Laser alignment of 1,1-dichloroethylene at 30 GW/cm²

Treat 1,1-dichloroethylene (SMILES C=C(Cl)Cl) as a rigid rotor with polarizabilities 9.15, 9.55 and 5.61 Å³ along its principal axes of inertia a, b and c (B3LYP/def2-SVPD), in a linearly polarized, nonresonant laser. With no angular momentum about the polarization, a state is a function of the polarization's direction n = (x, y, z) in that frame. In GHz, with L = −i n×∇ on the unit sphere, rounded rotational constants, a coupling of 0.3163 per Å³·GW/cm² and an isotropic shift dropped,

H = 7.39 L_x² + 3.34 L_y² + 2.3 L_z² − 33.6x² − 37.4y².

Ignoring nuclear spin, bound the ground level E, the distance δ to the lowest level that is odd under n → −n, and the alignment ⟨y²⟩. All claims are about this model, not about experiment.

Bounds, including derived ones, are rounded outwards (lower ones down, upper ones up). Percentages come from the printed numbers.

Write X = x², Y = y² and Z = z², so that X + Y + Z = 1. Since ‖(iL_x − w·yz)ψ‖² ≥ 0, L_x² ≥ w(Z − Y) − w²YZ for any real w, and cyclically for the other axes. The choices w = (−1.445, 2.01, 0.037) give

7.39 L_x² ≥ −10.67855(Z − Y) − 15.43050475YZ,
3.34 L_y² ≥ 6.7134(X − Z) − 13.493934ZX,
2.3 L_z² ≥ 0.0851(Y − X) − 0.0031487XY,

so H ≥ U ≈ −26.9717X − 26.6364Y − 17.392Z − 15.4305YZ − 13.4939ZX − 0.0031XY. A quadratic on a triangle is lowest at a corner, or at a stationary point of an edge or of the inside. The corners give −26.9717, −26.6364 and −17.3920, and the stationary points −27.2564 at (0, 0.8, 0.2), −27.2555 at (0.855, 0, 0.145) and −27.2454 at (0.435, 0.392, 0.173). Hence E ≥ −27.257, where the potential alone gives −37.4.

The table shows what each square is worth, with the other w's optimized again. If the w's add to zero, U is the local energy of the exponential of a quadratic form, as in Barta's method. Slack is the distance to the best upper bound below, −26.43286267, relative to the zero-point energy 11.0.

choice | bound | slack
all three free | −27.257 | 7.5%
sum zero: (−1.56, 1.734, −0.174) | −27.409 | 8.9%
without 7.39 L_x² | −32.79 | 58%
without 3.34 L_y² | −29.91 | 32%
without 2.3 L_z² | −27.263 | 7.5%

From above, a constant has energy −71/3, so E ≤ −23.666, too high by 25% of the zero-point energy. To converge, keep the spherical harmonics of one parity up to degree J (Ritz's upper bound), and among the rest replace the potential by −37.4. That lowers H and leaves only degree J + 2 coupled, while higher degrees lie above 2.3(J + 4)(J + 5) − 37.4.

J (even, odd) | E | odd level | δ | time
0, 1 | [−28.9, −23.6] | [−23.6, −21.9] | [0.0, 7.0] | 10 ms
2, 3 | [−26.446, −26.382] | [−23.030, −23.017] | [3.352, 3.429] | 10 ms
4, 5 | [−26.43289, −26.43266] | [−23.027579, −23.027550] | [3.40508, 3.40534] | 10 ms
6, 7 | [−26.43286296, −26.43286267] | [−23.027576033, −23.027576006] | [3.40528, 3.40529] | 20 ms

This passes the three squares at J = 2. Without the laser δ would be 5.64, so it is now 0.60 of that. E is concave in the coefficient 37.4 of −y², with slope −⟨y²⟩. It is at least −26.2837 at 37 and −26.5839 at 37.8, and at most −26.4328 midway. So (−26.2837 + 26.4328)/0.4 ≤ ⟨y²⟩ ≤ (−26.4328 + 26.5839)/0.4, and the b axis of 1,1-dichloroethylene has 0.3727 ≤ ⟨y²⟩ ≤ 0.3778. The last Ritz state has means (0.43, 0.375, 0.195) for (X, Y, Z), uncertified.

Gaps and ratios use the printed bounds unless stated. Intermediate decimals and uncertified values are each rounded from full precision.